Boundary terms in a cluster bound for the extended Hubbard model of poly(ethynylene amine)

An infinite chain of C2HN units is modelled by one π orbital on each of the sites A, B (carbon); C (NH). Each cell's bonds, with the far end's cell offset in brackets, are of two types:
  α: A–B, with t = 3
  β: B–C, C–A(1), with t = 2.1
Each site has two bonds.

  H = Σ_bonds [−t T_ij + V q_i q_j] + Σ_sites [(U/2) q_i² + ε q_i],

with T_ij = Σ_σ (c†_iσ c_jσ + h.c.) and q_i = n_i − Z_i. Here V = 2 and U = 8; ε = 0, Z = 1 on A and B; ε = −1, Z = 2 on C. Energies are in eV. There are n = 4/3 electrons per site, or 4 per cell, and e is the ground-state energy per site.

Take the cluster A0 B0 C0 A1 B1 C1, with sites numbered 1 to 6 in that order. Sites are named by position, so B1 is site B of cell 1. Which equalities between the means of equivalent operators raise its lower bound on e most, starting from equal weights?

Bounds are rounded outwards (lower ones down, upper ones up). Gaps and percentages come from the printed numbers.

Averaging a ground state over the lattice's symmetries keeps its energy and gives equivalent terms equal means. The equivalent sites are A ~ B. So if a cluster operator h has the same total coefficient, for each type of term, as one cell of H − μ Σ q_i, then 3e = ⟨h⟩, which is at least the lowest level λ of h over all sectors of particle number and Sᶻ. Each bound has its own best μ, and a cluster's means refer to a mixture of the lowest states of h with the right density. The cluster has the bonds α 12 45, β 23 34 56. Equal weights give
  h = −1.5(T_12 + T_45) − 1.4(T_23 + T_34 + T_56) + 2(q_1² + q_2² + q_3² + q_4² + q_5² + q_6²) + (q_1 q_2 + q_4 q_5) + (4/3)(q_2 q_3 + q_3 q_4 + q_5 q_6) − 0.5(q_3 + q_6) − μ[0.5(q_1 + q_2 + q_3 + q_4 + q_5 + q_6)],
and e ≥ −1.6785 at μ ≈ 0.00. The largest sector has 400 states. Some of the means that should agree are (uncertified)
  q_1² 0.286, q_2² 0.323, q_4² 0.321, q_5² 0.319;
  q_3² 0.185, q_6² 0.091;
  q_3 −0.176, q_6 −0.089;
  T_12 1.699, T_45 1.636;
  q_1 q_2 −0.250, q_4 q_5 −0.228;
  T_23 0.624, T_34 0.551, T_56 0.577;
  q_1 0.066, q_2 0.036, q_4 0.101, q_5 0.063.

Upper bounds come from trial states. Uncorrelated sites, filled at random so as to minimize just the on-site terms, have energy 0. A Hartree–Fock state with no appreciable local spins and about equal densities on equivalent sites gives e ≤ −1.3415. Matrix-product states of bond dimension 16 and 40 give e ≤ −1.5604 and −1.5605. A gap is the distance from a lower bound to −1.5605, relative to the energy 1.5605 gained over the uncorrelated sites.

If operators F and G are equivalent in the lattice, a multiple of F − G may be added to h, and the best one forces ⟨F⟩ = ⟨G⟩. We write X_ij = Σ_σ (c†_iσ c_jσ + h.c.)(n_i,−σ − ½) and Y_ij = Σ_σ (c†_iσ c_jσ + h.c.)(n_i,−σ − n_j,−σ)². For the five types of operator whose means disagree most, among simple ones on up to three orbitals, imposing just the most violated relation gives
  q_3² T_45 − q_6² T_45, with mean 0.158: e ≥ −1.6529;
  q_6 T_45 − q_3 T_45, with mean 0.151: e ≥ −1.6535;
  q_4 T_12 − q_2 T_45, with mean 0.113: e ≥ −1.6758;
  Y_12 − Y_45, with mean 0.111: e ≥ −1.6756;
  X_12 − X_21, with mean 0.105: e ≥ −1.6768.
Each step below makes such trials and keeps the best, reoptimizing all coefficients. An arrow is a translation, and ~ another symmetry.
step | F | G | their sites | ⟨F⟩, ⟨G⟩ before | both after | lower bound | its rise as a share of the starting gap
1 | q_3² T_45 | q_6² T_45 | C0 A1 B1 ~ C1 A1 B1 | 0.235, 0.077 | 0.126 | −1.6529 | 22%
2 | T_56 | T_34 | B1 C1 ~ C0 A1 | 0.710, 0.464 | 0.585 | −1.6307 | 19%
3 | Y_12 | Y_45 | A0 B0 → A1 B1 | 1.676, 1.412 | 1.546 | −1.6152 | 13%
4 | q_4² | q_1² | A1 → A0 | 0.341, 0.240 | 0.304 | −1.5947 | 17%
5 | X_12 | X_21 | A0 B0 ~ B0 A0 | 0.149, −0.035 | 0.057 | −1.5911 | 3.1%
6 | T_35 | T_13 | C0 B1 ~ A0 C0 | −0.363, −0.463 | −0.407 | −1.5862 | 4.2%
7 | T_14 | T_25 | A0 A1 ~ B0 B1 | 0.064, −0.063 | −0.005 | −1.5844 | 1.5%
8 | Y_34 | Y_56 | C0 A1 ~ B1 C1 | 0.188, 0.142 | 0.164 | −1.5817 | 2.3%
9 | q_4 T_12 | q_2 T_45 | A1 A0 B0 ~ B0 A1 B1 | 0.117, 0.080 | 0.090 | −1.5808 | 0.8%

Steps 1, 3, 5, 6, 7, 8 and 9 bring in operators that h did not contain. Rounded to three decimals, the final certificate, at μ = 0.29, adds to h
  1.181(q_3² T_45 − q_6² T_45) + 0.345(T_56 − T_34) + 0.88(Y_12 − Y_45) + 1.784(q_4² − q_1²) + 0.051(X_12 − X_21) + 0.343(T_35 − T_13) + 0.093(T_14 − T_25) + 0.461(Y_34 − Y_56) + 0.151(q_4 T_12 − q_2 T_45).
With 0, 1, 2, … electrons the lowest levels are about 37.16, 26.39, 15.85, 6.47, −1.32, −4.46, −4.709, −4.693, −4.742, −4.723, −1.25, 3.24, 9.42. The proved minimum gives e ≥ −4.7423/3 ≥ −1.5808.

Optimizing the weights of H's terms imposes 14 relations and gives −1.5764. Whole families, with S_i the spin at i, P_ij = c†_i↑ c†_i↓ c_j↓ c_j↑ + h.c., S_ij = ½ c†_i σ c_j + h.c. (σ being the Pauli matrices) and R_kij = c†_k↑ c†_k↓ (c_i↓ c_j↑ + c_j↓ c_i↑) + h.c., add to that:
family | more relations | lower bound | share of that gap closed
+ X_ij | 16 | −1.5760 | 2.5%
+ S_k·S_ij | 20 | −1.5760 | 2.5%
+ q_k T_ij | 20 | −1.5760 | 2.5%
+ R_kij | 20 | −1.5761 | 1.9%
+ q_k² S_i·S_j | 20 | −1.5761 | 1.9%
+ q_k² T_ij | 20 | −1.5761 | 1.9%
+ q_i q_j² | 16 | −1.5762 | 1.3%
+ q_k S_i·S_j | 20 | −1.5762 | 1.3%
+ P_ij | 6 | −1.5763 | 0.6%
+ Y_ij | 6 | −1.5763 | 0.6%
+ T_ij | 3 | −1.5763 | 0.6%
+ S_i·S_j | 6 | −1.5763 | 0.6%
+ q_i² q_j² | 6 | −1.5763 | 0.6%
+ q_i q_j | 3 | −1.5763 | 0.6%
+ q_k q_i q_j | 6 | −1.5763 | 0.6%
+ the families on up to two orbitals together | 62 | −1.5760 | 2.5%
The first eight families' largest mismatches at the optimized weights are X_13 −0.019 against X_53 −0.023; S_5·S_14 −0.091 against S_1·S_25 −0.095; q_5 T_46 −0.208 against q_2 T_13 −0.212; R_645 −0.027 against R_345 −0.037; q_6² S_4·S_5 −0.025 against q_3² S_1·S_2 −0.026; q_5² T_34 0.164 against q_1² T_23 0.161; q_2 q_1² 0.0025 against q_1 q_2² 0.0015; q_5 S_4·S_6 −0.026 against q_2 S_1·S_3 −0.027.
The last row took 3 s from a warm start, and the nine chosen relations reach 95% of its gain over their starting point.

The gap 0.0155 of the best bound splits among the terms of H by the difference of their uncertified means:
term | coefficient per site | mean in the bound | in the best trial state | part of the gap
q_i² on A and B | 8/3 | 0.30861 | 0.30293 | −0.0151
q_i² on C | 4/3 | 0.11352 | 0.10126 | −0.0163
q_i on C | −1/3 | −0.11055 | −0.09898 | −0.0039
T_ij on α bonds | −1 | 1.69259 | 1.70265 | −0.0101
q_i q_j on α bonds | 2/3 | −0.24676 | −0.24935 | −0.0017
T_ij on β bonds | −1.4 | 0.47780 | 0.43885 | 0.0545
q_i q_j on β bonds | 4/3 | −0.04579 | −0.03979 | 0.0080
These approximate parts add up to 0.0154.

Result: −1.5760 ≤ e ≤ −1.5605 eV, a gap of 0.99%. The lower bound comes from adding the family X_ij, by a separate certificate that is not shown. The best mean-field energy found, −1.3415, is too high by 0.2190 to 0.2345.